Weighted Anderson clusters for a spin-(2, ½) Heisenberg strip with two sites, one triangle and one square per cell

Each cell n ∈ ℤ has spins aₙ and bₙ of lengths 2 and ½ (ħ = 1), and

H = Σₙ [aₙ·bₙ + 0.25 aₙ·aₙ₊₁ + aₙ·bₙ₊₁ + bₙ·aₙ₊₂].

Bound the ground-state energy per cell, e, by sharing each coupling among its copies in a finite cluster, equally and then optimally.

Gaps come from the printed, rounded bounds. A tiny safety margin can put a bound just below a level that is a round number.

If the translates of K add up to H, then e is at least K's lowest level. All bounds are verified and rounded outwards. On the consecutive sites a₁, b₁, a₂, b₂, a₃ (written a₁…a₃), equal shares give

K = (1/2) (a₁·b₁ + a₂·b₂) + (1/8) (a₁·a₂ + a₂·a₃) + a₁·b₂ + b₁·a₃.

The lowest sectors of K begin at −3.737 for total spin 0 (4 multiplets), −4.2443 for 1 (12), −4.093 for 2 (17) and −3.824 for 3 (16). So e ≥ −4.245.

The lowest multiplet has ⟨a₁·b₁⟩ = −0.97 and ⟨a₂·b₂⟩ = 0.58; ⟨a₁·a₂⟩ = −4.25 and ⟨a₂·a₃⟩ = −5.27. To first order, moving part of a positive coupling to a copy with a higher mean raises the level. Optimizing and rounding gives

K = a₂·b₂ + 0.25 a₁·a₂ + a₁·b₂ + b₁·a₃.

For total spin 0, with a₁ + b₁ and a₁ + b₁ + a₂ of lengths (3/2, 3/2), (5/2, 3/2), (3/2, 5/2) or (5/2, 5/2), the matrix is [[3/50, −33√21/100, −2√21/25, −4√21/25], [−33√21/100, −63/50, 6/25, 12/25], [−2√21/25, 6/25, −151/100, −51/50], [−4√21/25, 12/25, −51/50, −76/25]]. The lowest sectors of K begin at −3.75000 for total spin 0, −3.75 for 1, −3.75 for 2 and −3.75 for 3. So e ≥ −3.75001. This cluster's −3.733 in the table below uses the shares before rounding.

Matrix-product states of bond dimension χ give e ≤ −2.525 (χ = 2), −2.744 (χ = 4), −2.823 (χ = 8), −2.872 (χ = 16), −2.980 (χ = 32) and −2.995 (χ = 48). For 6 of the 9 clusters tried, picked by their results, the table has the lower bound with equal shares, that level's total spin, and the bound with optimized shares. A gap is the distance to −2.995 as a fraction of |e| ≈ 2.995.

cluster | spins | states | equal shares | total spin | gap | optimized | gap | time
a₁…a₃ | 5 | 500 | −4.245 | 1 | 42% | −3.733 | 25% | 0.04 s
a₁…b₃ | 6 | 1000 | −3.874 | 3/2 | 29% | −3.617 | 21% | 0.06 s
b₁…b₄ | 7 | 2000 | −3.837 | 2 | 28% | −3.551 | 19% | 0.1 s
a₁…a₄ | 7 | 5000 | −3.512 | 3/2 | 17% | −3.221 | 7.5% | 0.2 s
b₁…a₅ | 8 | 10000 | −3.575 | 2 | 19% | −3.209 | 7.1% | 0.5 s
b₁…b₅ | 9 | 20000 | −3.477 | 5/2 | 16% | −3.201 | 6.9% | 0.9 s

So −3.201 ≤ e ≤ −2.995. The lower bound comes from the row b₁…b₅, by a separate certificate that is not printed. Optimized, a₁…a₄ already beats the −3.477 of nine spins with equal shares. On b₁…b₄ optimizing gains 0.286. With the rest kept equal, reweighting aₙ·bₙ, aₙ·bₙ₊₁ and bₙ·aₙ₊₂ alone recovers 99.7% of the unrounded gain; aₙ·aₙ₊₁ alone, 0.2% (separate gains need not add up).

On b₁…b₅, the rounded shares below, listed from left to right, prove e ≥ −3.203. This cluster's −3.201 in the table above uses the shares before rounding. At the optimum, some state of the lowest level gives all copies of a term one mean. The means are uncertified.

term | copies' means at equal shares | new shares | common mean at the optimum | trial state
aₙ·bₙ | −1.05, −0.16, 0.38, −0.47 | 0.03, 0.81, 0.11, 0.05 | −0.507 | −0.296
aₙ·aₙ₊₁ | −3.24, −3.40, −1.70 | 0.18, 0.05, 0.02 | −3.309 | −3.169
aₙ·bₙ₊₁ | −0.72, −1.46, −1.16 | 0.82, 0.13, 0.05 | −0.570 | −0.655
bₙ·aₙ₊₂ | −1.47, −1.28, −1.29 | 0.07, 0.06, 0.87 | −1.296 | −1.252

With coupling J on aₙ·bₙ, aₙ·bₙ₊₁ and bₙ·aₙ₊₂, the cluster a₁…a₃ has these rounded best shares. The upper bounds use χ ≤ 16.

J | equal-share bound | shares of aₙ·bₙ | aₙ·aₙ₊₁ | e ≥ | e ≤
0.25 | −1.972 | −0.05, 0.3 | 0.15, 0.1 | −1.727 | −1.529
0.5 | −2.724 | 0, 0.5 | 0.2, 0.05 | −2.395 | −1.966
1.5 | −5.776 | 0.25, 1.25 | 0.25, 0 | −5.233 | −4.224
2 | −7.347 | 0.5, 1.5 | 0.25, 0 | −6.880 | −5.950